Masses 1, 2, 4 and 5 with charges 1, 1, 1 and 1 in a 3D trap, at coupling 0.2

In the 3D continuum (ħ = 1), with no exchange symmetry imposed,
H = p₁²/2 + p₂²/4 + p₃²/8 + p₄²/10 + r₁²/2 + r₂²/2 + r₃²/2 + r₄²/2 + 0.2/r₁₂ + 0.2/r₁₃ + 0.2/r₁₄ + 0.2/r₂₃ + 0.2/r₂₄ + 0.2/r₃₄.
Bound the lowest energy E.

Final and intermediate bounds are rounded outwards (lower ones down, upper ones up), with their coefficients rounded in the safe direction. Gaps come from the printed bounds.

1. No repulsion. Dropping the positive repulsion leaves independent oscillators, so E ≥ (3/2)(1 + √2/2 + 1/2 + √5/5) ≥ 3.981.

2. Tangents. By convexity in r², g/r ≥ 3g/(2d) − gr²/(2d³):
d = 1.7: 0.2/r₁₂ ≥ 0.1764 − 0.041r₁₂²/2
d = 1.6: 0.2/r₁₃ ≥ 0.1875 − 0.049r₁₃²/2
d = 1.6: 0.2/r₁₄ ≥ 0.1875 − 0.049r₁₄²/2
d = 1.4: 0.2/r₂₃ ≥ 0.2142 − 0.073r₂₃²/2
d = 1.4: 0.2/r₂₄ ≥ 0.2142 − 0.073r₂₄²/2
d = 1.3: 0.2/r₃₄ ≥ 0.2307 − 0.092r₃₄²/2
The potential is then at least 1.2105 + Σ Kᵢⱼrᵢ·rⱼ/2, with K = [0.861, 0.041, 0.049, 0.049; 0.041, 0.813, 0.073, 0.073; 0.049, 0.073, 0.786, 0.092; 0.049, 0.073, 0.092, 0.786].

3. A sum of squares. For symmetric B and the mass matrix M, Σ ‖(∇ⱼ + (Br)ⱼ)ψ‖²/(2mⱼ) ≥ 0 says that the kinetic energy plus r·BM⁻¹Br/2 is at least (3/2)Σ Bᵢᵢ/mᵢ. B = [0.91, 0.03, 0.04, 0.04; 0.03, 1.25, 0.07, 0.07; 0.04, 0.07, 1.74, 0.11; 0.04, 0.07, 0.11, 1.94] leaves
K − BM⁻¹B = [0.03173, −0.00631, −0.00673, −0.00507; −0.00631, 0.028645, −0.00394, −0.001035; −0.00673, −0.00394, 0.02263, −0.00258; −0.00507, −0.001035, −0.00258, 0.026205],
which is diagonally dominant, hence nonnegative. Dropping it, E ≥ 1.2105 + (3/2)(0.91 + 1.25/2 + 1.74/4 + 1.94/5) ≥ 4.747.

4. A Gaussian trial state. In exp(−r·Cr/20), ⟨pᵢ²⟩ = 0.15Cᵢᵢ, and each Cartesian component has the covariance 5C⁻¹. A component of rᵢⱼ has the variance σ² = 5(C⁻¹ᵢᵢ + C⁻¹ⱼⱼ − 2C⁻¹ᵢⱼ), and ⟨1/rᵢⱼ⟩ = √(2/π)/σ. Take C = [9, 0, 0, 1; 0, 12, 1, 1; 0, 1, 17, 1; 1, 1, 1, 19], whose leading minors are 9, 108, 1827, 34267, with C⁻¹ = [3830, 16, 11, −203; 16, 2881, −161, −144; 11, −161, 2031, −99; −203, −144, −99, 1827]/34267.
Kinetic energy: 0.075(9 + 12/2 + 17/4 + 19/5) ≤ 1.7288
Trap: (15/2)(3830 + 2881 + 2031 + 1827)/34267 ≤ 2.3133
Repulsion: √(13706.8/π)·(0.2/√6679 + 0.2/√5839 + 0.2/√6063 + 0.2/√5234 + 0.2/√4996 + 0.2/√4056) ≤ 1.0812
So E ≤ 1.7288 + 2.3133 + 1.0812 ≤ 5.124.

Result: 4.747 ≤ E ≤ 5.124. The gap is 33.0% of the trial energy's rise above step 1, 1.143.

Second case. With no exchange symmetry imposed,
H = p₁²/2 + p₂²/4 + p₃²/8 + p₄²/10 + r₁²/2 + r₂²/2 + r₃²/2 + r₄²/2 + 0.5/r₁₂ + 0.5/r₁₃ + 0.5/r₁₄ + 0.5/r₂₃ + 0.5/r₂₄ + 0.5/r₃₄.

1. No repulsion. As in the last case.

2. Tangents. By convexity in r², g/r ≥ 3g/(2d) − gr²/(2d³):
d = 1.8: 0.5/r₁₂ ≥ 0.4166 − 0.086r₁₂²/2
d = 1.7: 0.5/r₁₃ ≥ 0.4411 − 0.102r₁₃²/2
d = 1.7: 0.5/r₁₄ ≥ 0.4411 − 0.102r₁₄²/2
d = 1.6: 0.5/r₂₃ ≥ 0.4687 − 0.123r₂₃²/2
d = 1.6: 0.5/r₂₄ ≥ 0.4687 − 0.123r₂₄²/2
d = 1.5: 0.5/r₃₄ ≥ 0.5 − 0.149r₃₄²/2
The potential is then at least 2.7362 + Σ Kᵢⱼrᵢ·rⱼ/2, with K = [0.71, 0.086, 0.102, 0.102; 0.086, 0.668, 0.123, 0.123; 0.102, 0.123, 0.626, 0.149; 0.102, 0.123, 0.149, 0.626].

3. A sum of squares. B = [0.83, 0.06, 0.08, 0.08; 0.06, 1.14, 0.12, 0.12; 0.08, 0.12, 1.54, 0.19; 0.08, 0.12, 0.19, 1.72] leaves
K − BM⁻¹B = [0.01642, −0.00232, −0.00184, 0.00068; −0.00232, 0.00812, −0.00096, 0.00282; −0.00184, −0.00096, 0.01228, −0.00311; 0.00068, 0.00282, −0.00311, 0.011695],
which is diagonally dominant, hence nonnegative. Dropping it, E ≥ 2.7362 + (3/2)(0.83 + 1.14/2 + 1.54/4 + 1.72/5) ≥ 5.929.

4. A Gaussian trial state. Take C = [8, 1, 1, 1; 1, 11, 1, 2; 1, 1, 14, 2; 1, 2, 2, 16], whose leading minors are 8, 87, 1201, 18419, with C⁻¹ = [2356, −182, −140, −107; −182, 1734, −83, −195; −140, −83, 1353, −150; −107, −195, −150, 1201]/18419.
Kinetic energy: 0.075(8 + 11/2 + 14/4 + 16/5) = 1.515
Trap: (15/2)(2356 + 1734 + 1353 + 1201)/18419 ≤ 2.7054
Repulsion: √(7367.6/π)·(0.5/√4454 + 0.5/√3989 + 0.5/√3771 + 0.5/√3253 + 0.5/√3325 + 0.5/√2854) ≤ 2.4382
So E ≤ 1.515 + 2.7054 + 2.4382 ≤ 6.659.

Result: 5.929 ≤ E ≤ 6.659. The gap is 27.3% of the trial energy's rise above step 1, 2.678.

Third case. With no exchange symmetry imposed,
H = p₁²/2 + p₂²/4 + p₃²/8 + p₄²/10 + r₁²/2 + r₂²/2 + r₃²/2 + r₄²/2 + 1/r₁₂ + 1/r₁₃ + 1/r₁₄ + 1/r₂₃ + 1/r₂₄ + 1/r₃₄.

1. No repulsion. As in the last case.

2. Tangents. By convexity in r², g/r ≥ 3g/(2d) − gr²/(2d³):
d = 2: 1/r₁₂ ≥ 0.75 − 0.125r₁₂²/2
d = 2: 1/r₁₃ ≥ 0.75 − 0.125r₁₃²/2
d = 2: 1/r₁₄ ≥ 0.75 − 0.125r₁₄²/2
d = 1.8: 1/r₂₃ ≥ 0.8333 − 0.172r₂₃²/2
d = 1.8: 1/r₂₄ ≥ 0.8333 − 0.172r₂₄²/2
d = 1.7: 1/r₃₄ ≥ 0.8823 − 0.204r₃₄²/2
The potential is then at least 4.7989 + Σ Kᵢⱼrᵢ·rⱼ/2, with K = [0.625, 0.125, 0.125, 0.125; 0.125, 0.531, 0.172, 0.172; 0.125, 0.172, 0.499, 0.204; 0.125, 0.172, 0.204, 0.499].

3. A sum of squares. B = [0.78, 0.09, 0.1, 0.1; 0.09, 1, 0.18, 0.19; 0.1, 0.18, 1.34, 0.28; 0.1, 0.19, 0.28, 1.49] leaves
K − BM⁻¹B = [0.00805, 0.0015, −0.0002, 0.00165; 0.0015, 0.00758, 0.00206, −0.00122; −0.0002, 0.00206, 0.00822, −0.00034; 0.00165, −0.00122, −0.00034, 0.00733],
which is diagonally dominant, hence nonnegative. Dropping it, E ≥ 4.7989 + (3/2)(0.78 + 1/2 + 1.34/4 + 1.49/5) ≥ 7.668.

4. A Gaussian trial state. Take C = [7, 1, 1, 2; 1, 9, 2, 2; 1, 2, 12, 3; 2, 2, 3, 13], whose leading minors are 7, 62, 711, 8257, with C⁻¹ = [1247, −91, −47, −167; −91, 980, −129, −107; −47, −129, 750, −146; −167, −107, −146, 711]/8257.
Kinetic energy: 0.075(7 + 9/2 + 12/4 + 13/5) = 1.2825
Trap: (15/2)(1247 + 980 + 750 + 711)/8257 ≤ 3.3499
Repulsion: √(3302.8/π)·(1/√2409 + 1/√2091 + 1/√2292 + 1/√1988 + 1/√1905 + 1/√1753) ≤ 4.2915
So E ≤ 1.2825 + 3.3499 + 4.2915 ≤ 8.924.

Result: 7.668 ≤ E ≤ 8.924. The gap is 25.4% of the trial energy's rise above step 1, 4.943.